19 strictly correlated electrons in a super-Gaussian cloud with a super-Gaussian core

In continuous three-dimensional space, 19 electrons have a density ρ that is the sum of a part ∝ exp(−r³), holding 1.5, and a part ∝ exp(−r³/8), holding 17.5. Pairs at distance d repel with w = 1/d. V is the least mean repulsion of any plan, a joint distribution of the 19 positions with density ρ.

Bounds on V and on integrals are rounded outwards (lower ones down, upper ones up), and percentages come from the printed numbers unless stated otherwise. The tangent's constant term is rounded down.

For a closed-form bound, project each position stereographically to a unit vector X in four dimensions, with r = 1.5 on the equator. Then 1/d = cc′/|X − X′| for c² = 3/(2.25 + r²). By its tangent in |X − X′|² near 1.45², 1/|X − X′| is at least 0.7064 + 0.328 X·X′. The pair sums are squares of Σc and ΣcX less self-terms, and a mean square is at least the squared mean. With ∫ρc ≥ 14.79, ∫ρc² ≤ 12.01 and |∫ρcX| ≥ 0.38, this gives V ≥ ½[0.7064(14.79² − 12.01) + 0.328(0.38² − 12.01)] ≥ 71.0.

Upper bounds. The mean number N(r) within r is 1, 2, … at r = 0.662, 0.853, 0.999, 1.13, 1.24, 1.35, 1.45, 1.55, 1.65, 1.75, 1.84, 1.94, 2.05, 2.16, 2.28, 2.42, 2.59, 2.84. Cut ρ into 1900 thin shells of equal weight, deal them into 100 equally likely configurations, optimize each one's angles and rotate it at random. Placing electrons at N(r) = t, 1 + t, 2 + t, … for 0 < t < 1 gives V ≤ 77.301, the zigzag t, 2 − t, 2 + t, 4 − t, 4 + t, … gives 77.241, and annealing the deal gives 77.222 (12 s).

Lower bounds. Suppose w ≥ g = u(r) + u(r′) + Σ_{l≤L} K_l(r, r′) P_l(cos θ) at all radii and mutual angles θ, where each kernel K_l is positive semidefinite. Summed over all pairs and self-pairs, its term is a sum of squared multipole moments, which average at least those of ρ (zero for l > 0). So V ≥ 18∫ρu + ½∬ρρK₀ − ½Σ∫ρK_l(r, r). A semidefinite program finds g in 20 radial splines, and interval arithmetic checks it everywhere, lowering it slightly where needed. Gaps to the best plan are relative to its repulsion:
L | unknowns | V ≥ | gap | time | g at r = r′ = 1.7
0 | 210 | 54.224 | 30% | 6 s | 0.294
1 | 420 | 71.361 | 7.6% | 10 s | 0.415 + 0.182 cos θ
2 | 630 | 75.068 | 2.8% | 11 s | 0.453 + 0.243 cos θ + 0.084 P₂
3 | 840 | 76.718 | 0.65% | 13 s | 0.481 + 0.297 cos θ + 0.147 P₂ + 0.057 P₃
4 | 1050 | 77.091 | 0.17% | 14 s | 0.494 + 0.322 cos θ + 0.181 P₂ + 0.083 P₃ + 0.025 P₄
6 | 1470 | 77.147 | 0.097% | 22 s | 0.500 + 0.336 cos θ + 0.200 P₂ + 0.101 P₃ + 0.040 P₄ + 0.009 P₅
8 | 1890 | 77.148 | 0.096% | 30 s | 0.500 + 0.335 cos θ + 0.200 P₂ + 0.101 P₃ + 0.040 P₄ + 0.009 P₅
Terms of g under 0.0005 in size are left out.

So 77.148 ≤ V ≤ 77.222. What follows is uncertified. In the best plan, multipole fluctuations account for 4% of the unrounded gap (l = 1), 9% (l = 2), 3% (l = 3), 6% (l = 4) and 6% (l = 5). The rest is any other l, w − g on the plan's pairs, and discretization.

The bound's derivative approximates the Kantorovich potential v = δV/δρ; a trap −v would balance the repulsion. The last three columns are averages over the best plan, for an electron at r and for the count within r:
r | N(r) | ρ | v − v(3.3) | r² × outward force | distance to nearest neighbour | count's variance
0.38 | 0.20 | 0.86 | 6.47 | 0.18 | 1.2 | 0.2
0.55 | 0.59 | 0.81 | 6.22 | 0.51 | 1.2 | 0.2
0.94 | 2.57 | 0.63 | 5.41 | 2.16 | 1.2 | 1.1
1.2 | 4.63 | 0.48 | 4.73 | 3.90 | 1.3 | 0.4
1.4 | 6.48 | 0.39 | 4.18 | 5.48 | 1.3 | 1.2
1.6 | 8.49 | 0.32 | 3.62 | 7.15 | 1.4 | 1.7
1.8 | 10.55 | 0.25 | 3.07 | 8.79 | 1.4 | 0.6
2 | 12.56 | 0.19 | 2.54 | 10.24 | 1.5 | 1.8
2.2 | 14.38 | 0.14 | 2.05 | 11.46 | 1.6 | 1.2
2.5 | 16.52 | 0.074 | 1.38 | 12.98 | 1.8 | 0.8
3 | 18.40 | 0.018 | 0.457 | 14.75 | 2.0 | 0.5
3.3 | 18.80 | 0.0058 | 0 | 15.45 | 2.3 | 0.2

How closely the rounded series for g follow w at r = r′ = 1.7 (rounded and not yet lowered, they can slightly exceed it):
θ | w | L = 1 | L = 2 | L = 4 | L = 8
15° | 2.253 | 0.591 | 0.763 | 1.052 | 1.117
30° | 1.136 | 0.573 | 0.716 | 0.914 | 0.947
45° | 0.769 | 0.544 | 0.646 | 0.742 | 0.749
60° | 0.588 | 0.506 | 0.564 | 0.589 | 0.588
75° | 0.483 | 0.462 | 0.482 | 0.480 | 0.481
90° | 0.416 | 0.415 | 0.411 | 0.413 | 0.415
105° | 0.371 | 0.368 | 0.357 | 0.371 | 0.371
120° | 0.340 | 0.324 | 0.321 | 0.339 | 0.339
150° | 0.304 | 0.257 | 0.295 | 0.302 | 0.305
180° | 0.294 | 0.233 | 0.294 | 0.295 | 0.295

Each program's dual is a relaxed pair distribution. In any plan 19 + 2⟨Σ_{i<j} P_l(cos θ)⟩ is a mean square, but these distributions need to keep it nonnegative only for l ≤ L:
l | L = 1 | L = 2 | L = 4 | L = 8 | plan
1 | 0.2 | 0.04 | 0.1 | 0.1 | 0.1
2 | −148 | 1.4 | 0.2 | 0.2 | 0.2
3 | 45 | −145 | 4 | 2.7 | 2.7
4 | 138 | 137 | 5 | 7 | 6
5 | −13 | 10 | −34 | 1.5 | 1.8
6 | −72 | 109 | 107 | 41 | 44